Grand potential of free fermions on the edge-decorated triangular lattice with two types of bond at T = 1

The infinite edge-decorated triangular lattice has sites A, B, C and D in each cell (r₁,r₂). With a bare letter meaning cell 0, the bonds of type 1 are the translates of A–B, B–C(1,−1) and B–D; those of type 2 are the translates of A–B(−1,0), B–C and B–D(0,−1). Spinless fermions hop with the one-particle matrix h, whose elements are −2 on type 1 and −1 on type 2, with site energies −1 on A, C, D and 1 on B measured from the chemical potential. With Boltzmann's constant 1, bound W = −1/4 − T ln 2 − Ω, where Ω is the grand potential per site.

Bounds are rounded outwards (lower ones down, upper ones up), and the gaps between them come from the printed numbers. The factor by which the site weights grow is rounded up to a multiple of 1/2.

Over h's eigenvalues ε, Ω = ⟨ε⟩/2 − T⟨ln 2cosh(ε/2T)⟩. So W is the mean of g(x) = ln cosh((1/2)√x) over the spectrum of x = h². As a sum of T ln(1 + x/ν²) over Matsubara frequencies ν, g has derivatives of alternating sign. The absolute entries of h map the site weights (3, 5, 3, 3) to (18, 32, 18, 18), at most 13/2 times as much, so x ≤ 169/4. The site energies anticommute with the hopping, so x ≥ 1.

Summing the squares in a row of hᵏ gives the diagonal of h²ᵏ.
At A, C and D, h²: 2² + 2×1² = 6; h⁴: 6² + 2×4² + 6×2² + 2×1² = 94; h⁶: 34² + 20² + 3×6² + 5×4² + 9×2² + 2×1² = 1782; h⁸: 94² + 2×76² + 4×48² + 2×44² + 2×25² + 4×14² + 4×12² + 4×8² + 4×6² + 10×4² + 4×2² = 36662.
At B, h²: 3×2² + 4×1² = 16; h⁴: 16² + 6×2² = 280; h⁶: 3×34² + 3×20² + 16² + 6×6² + 9×4² + 15×2² = 5344; h⁸: 280² + 6×72² + 6×8² + 6×4² = 109984.

For k = 0, 1, …, the moments mₖ = ⟨xᵏ⟩ begin 1, 17/2, 281/2, 5345/2, 109985/2, 2404097/2, 55000577/2, 1301401601/2. The means of (169/4 − x)xᵏ begin 135/4, 1749/8, 26109/8, 463365/8, 8971077/8, 186290085/8. Those of (x − 1)xᵏ begin 15/2, 132, 2532, 52320, 1147056, 26298240, and with both factors 1479/8, 3045, 54657, 1063464.

A Gauss, Radau or Lobatto rule replaces the spectrum by a few weighted nodes with the same moments up to order K, fixing none, one or both ends of x's range as nodes. The others are the roots of a polynomial that is orthogonal under the weight which vanishes at those ends. The rule integrates a Hermite interpolant of g, whose remainder has one sign, so rules with a node at 1 give lower bounds and the others upper bounds.
K = 1: Lobatto gives (9/11) g(1) + (2/11) g(169/4) ≈ 0.098 + 0.465, so W ≥ 0.563.
   Gauss gives g(17/2), so W ≤ 0.818.
K = 2: Radau gives (91/166) g(1) + (75/166) g(88/5) ≈ 0.066 + 0.641, so W ≥ 0.707.
   Radau gives 0.9435 g(583/90) + (364/6439) g(169/4) ≈ 0.618 + 0.145, so W ≤ 0.763.
K = 3: Lobatto gives 0.5285 g(1) + 0.46355 g(280/17) + 0.007966 g(169/4) ≈ 0.06348 + 0.62727 + 0.02038, so W ≥ 0.7111.
   Gauss, from the roots of 91x² − 1971x + 3968, gives 0.6357 g(2.246) + 0.364295 g(19.4132) ≈ 0.1639 + 0.5545, so W ≤ 0.7184.
K = 4: Radau, from the roots of 87x² − 3232x + 27512, gives 0.503283 g(1) + 0.362945 g(13.209) + 0.133772 g(23.940) ≈ 0.0605 + 0.4174 + 0.2355, so W ≥ 0.7134.
   Radau, from the roots of 443381x² − 8827101x + 14305056, gives 0.59430 g(1.7797) + 0.40207 g(18.129) + 0.003627 g(169/4) ≈ 0.12343 + 0.58293 + 0.00928, so W ≤ 0.7157.
K = 5: Lobatto, from the roots of 740167x² − 26824304x + 222986872, gives 0.50195 g(1) + 0.348285 g(12.9161) + 0.149427 g(23.3247) + 0.0003361 g(169/4) ≈ 0.06029 + 0.39388 + 0.25845 + 0.00086, so W ≥ 0.71348.
   Gauss, from the roots of 24527x³ − 966723x² + 9339468x − 9109304, gives 0.5153866 g(1.096301) + 0.36917588 g(13.83948) + 0.11543755 g(24.47887) ≈ 0.06762 + 0.43964 + 0.20637, so W ≤ 0.71363.

Gaps are relative to the last row's midpoint, W ≈ 0.714.
K | W ≥ | W ≤ | gap/W
6 | 0.713522 | 0.713569 | 0.0066%
7 | 0.7135240 | 0.7135270 | 0.00042%
8 | 0.71352483 | 0.71352579 | 0.00013%
9 | 0.713524855 | 0.713524921 | 9.2×10⁻⁶%
These rules and 20 exact moments took 0.1 s. The high-temperature series begins 17/16 − 281/384 + 1069/1152 − 373949/258048 ≈ −0.1905, with growing terms from the second on. Over a range of T, K = 8 gives:
T | W ≥ | W ≤
4 | 0.255017 | 0.255018
2 | 0.460861 | 0.460862
1 | 0.713524 | 0.713526
1/2 | 0.924387 | 0.924414
1/4 | 1.068058 | 1.068137

Now reverse the hopping's sign on the bond B–D and its translates.
At A, C and D, h²: 2² + 2×1² = 6; h⁴: 6² + 2×4² + 6×2² + 2×1² = 94; h⁶: 34² + 20² + 6² + 5×4² + 11×2² + 2×1² = 1718.
At B, h²: 3×2² + 4×1² = 16; h⁴: 16² + 6×2² = 280; h⁶: 3×34² + 3×20² + 16² + 9×4² + 21×2² = 5152.
The moments become 1, 17/2, 281/2, 5153/2, 97697/2, 1889537/2, …, first differing at m₃. With the same K for both models, it takes K = 4 to prove that this raises Ω, by W ≤ 0.7126 against the old bound, W ≥ 0.7134.